A particle in a polyomino of 22 squares

· · · · A B · ·
C D · · E F G H
I J K L M N · ·
O P Q R S · · ·
· · T U V · · ·

A to V are unit squares. Bound the lowest eigenvalue λ of the continuum −∇² in the lettered region, with ψ = 0 on its walls. Which shared edges matter most to the lower bound?

Bounds are rounded outwards (lower ones down, upper ones up). Gaps and losses come from the printed bounds.

Enlarging the region lowers λ, so the enclosing 8×5 box gives λ ≥ π²(1/64 + 1/25) ≥ 0.5489. Rounding it into a disc of the same area 22 also lowers it (Faber–Krahn), so λ ≥ 2.4048²π/22 ≥ 0.8258. Along a wall-to-wall chord of length ℓ, the kinetic energy is at least π²/ℓ² per unit probability. Summed over the axis-parallel chords through a point, 1/ℓ² is 1/36 + 1/25 = 61/900 in M; 1/25 + 1/25 = 2/25 in S; 1/25 + 1/16 = 41/400 in E; 1/36 + 1/9 = 5/36 in I, J, K, L and N; 1/25 + 1/9 = 34/225 in O, P, Q, R and V; 1/16 + 1/9 = 25/144 in F; and no less in A, B, C, D, G, H, T and U. So λ ≥ 61π²/900 ≥ 0.6689.

The inscribed 3×3 rectangle KLMQRSTUV gives λ ≤ 2π²/9 ≤ 2.194. A better trial state mixes the normalized ground states of four rectangles, each extended by zero: u₁ on KLMQRSTUV (3×3, level 2.194), u₂ on IJKLMOPQRS (5×2, level 2.863), u₃ on ABEFMN (2×3, level 3.565) and u₄ on CDIJOP (2×3, level 3.565). Where they overlap, (∫uᵢuⱼ, ∫∇uᵢ·∇uⱼ) is (0.593, 0.886) for u₁u₂; (0.0203, −0.161) for u₁u₃; (0.0167, −0.126) for u₂u₃; (0.369, 0.551) for u₂u₄. These are rounded to the safe side, and ψ = 10u₁ + 4u₂ + 2u₃ + u₄ has ∫ψ² ≥ 172.4712 and ∫|∇ψ|² ≤ 349.865, so λ ≤ 2.029.

Hersch's method gives each shared edge its own number p, and adds p∫ψ² over that edge to the energy on one side and −p∫ψ² on the other, which changes nothing in total. Each square then separates into intervals with these Robin coefficients at their ends (∞ at walls), and λ is at least the lowest square's level. The table gives each interval's two coefficients and its ground state, with rounded constants and coordinates measured within the square, and adds up the exact levels, each rounded down.

square | x ends: ground state | y ends: ground state | level ≥
A | (∞, −0.3): sin(1.35x) | (−1, ∞): (1−y) | 1.829
B | (0.3, ∞): sin(1.74(1−x)) | (−1.4, ∞): sinh(1.14(1−y)) | 3.032 − 1.301 = 1.731
C | (∞, −0.7): sin(0.921x) | (−0.7, ∞): sin(0.921(1−y)) | 0.847 + 0.847 = 1.694
D | (0.7, ∞): sin(1.92(1−x)) | (−1.6, ∞): sinh(1.43(1−y)) | 3.687 − 2.031 = 1.656
E | (∞, 0.3): sin(1.74x) | (−1.1, 1): cosh(1.11(1−y) + 1.5) | 3.032 − 1.239 = 1.793
F | (−0.3, 2.8): sin(0.938(1−x) + 0.32) | (−0.1, 1.4): sin(0.892(1−y) + 0.57) | 0.879 + 0.795 = 1.674
G | (−2.8, 2.8): exp(−2.8x) | (∞, ∞): sin(πy) | −7.840 + 9.869 = 2.029
H | (−2.8, ∞): sinh(2.78(1−x)) | (∞, ∞): sin(πy) | −7.720 + 9.869 = 2.149
I | (∞, −0.8): sin(0.759x) | (0.5, 0.7): cos(1.04y − 0.45) | 0.576 + 1.082 = 1.658
J | (0.8, 0): cos(0.791(1−x)) | (0, 1.6): cos(1.01y) | 0.625 + 1.016 = 1.641
K | (0, −0.1): cosh(0.322x) | (−0.3, ∞): sin(1.35(1−y)) | −0.104 + 1.829 = 1.725
L | (0.1, 0): cos(0.311(1−x)) | (−0.4, ∞): sin(1.26(1−y)) | 0.096 + 1.598 = 1.694
M | (0, 1.3): cos(0.943x) | (0, 1.1): cos(0.890y) | 0.889 + 0.792 = 1.681
N | (−1.3, ∞): sinh(0.978(1−x)) | (∞, 0.1): sin(1.63y) | −0.956 + 2.663 = 1.707
O | (∞, −0.9): sin(0.542x) | (∞, −0.5): sin(1.17y) | 0.294 + 1.358 = 1.652
P | (0.9, −0.9): exp(0.9x) | (∞, 0): sin(πy/2) | −0.810 + 2.467 = 1.657
Q | (0.9, −0.2): cos(0.648x − 0.95) | (1.2, 0.3): cos(1.10y − 0.83) | 0.419 + 1.203 = 1.622
R | (0.2, 0.6): cos(0.848x − 0.23) | (0.6, 0.4): cos(0.956y − 0.56) | 0.718 + 0.914 = 1.632
S | (−0.6, ∞): sin(1.05(1−x)) | (0.7, 0): cos(0.751(1−y)) | 1.108 + 0.563 = 1.671
T | (∞, −0.1): sin(1.50x) | (∞, −1.2): sinh(0.790y) | 2.263 − 0.625 = 1.638
U | (0.1, 0.7): cos(0.825x − 0.12) | (∞, −0.6): sin(1.05y) | 0.679 + 1.108 = 1.787
V | (−0.7, ∞): sin(0.921(1−x)) | (∞, −0.7): sin(0.921y) | 0.847 + 0.847 = 1.694

Hence λ ≥ 1.622, set by Q. Subdividing tightens this. Each row below uses the optimal p on its grid for the lower bound, and Rayleigh–Ritz with piecewise biquadratic functions for the upper one. Graded parts grow as 1:3:5:… from both ends.

parts per side | numbers p | functions | lower | upper | gap/upper | time
1 | 30 | 61 | 1.669 | 1.827 | 8.6% | 10 ms
2 equal | 148 | 297 | 1.741 | 1.813 | 4.0% | 20 ms
4 equal | 648 | 1297 | 1.776 | 1.808 | 1.8% | 70 ms
8 equal | 2704 | 5409 | 1.792 | 1.806 | 0.78% | 0.3 s
8 graded | 2704 | 5409 | 1.7974 | 1.8050 | 0.42% | 0.3 s
16 graded | 11040 | 22081 | 1.8026 | 1.8048 | 0.12% | 1.4 s

The certificate's 1.622 closes 81% of the gap between Faber–Krahn's 0.8258 and the upper bound 1.8048.

The undivided squares give 1.669 with optimal p. Here one edge at a time is held at p = 0, a plain Neumann cut, and the others are re-optimized.

edge | size of its best p | λ ≥ | loss
Q–T | 1.13 | 1.510 | 0.159
R–U | 0.69 | 1.558 | 0.111
P–Q | 0.88 | 1.565 | 0.104
D–J | 1.59 | 1.574 | 0.095
R–S | 0.58 | 1.587 | 0.082
M–N | 1.29 | 1.606 | 0.063
L–R | 0.43 | 1.609 | 0.060
E–M | 1.18 | 1.610 | 0.059
I–J | 0.79 | 1.633 | 0.036
K–Q | 0.33 | 1.637 | 0.032
F–G | 2.86 | 1.641 | 0.028
U–V | 0.73 | 1.644 | 0.025
S–V | 0.68 | 1.648 | 0.021
O–P | 0.92 | 1.654 | 0.015

No other edge costs more than the last row. The largest p, 2.88 at G–H, isn't the most needed: its two squares hold <0.1% of the best trial state, and those of Q–T hold 22%.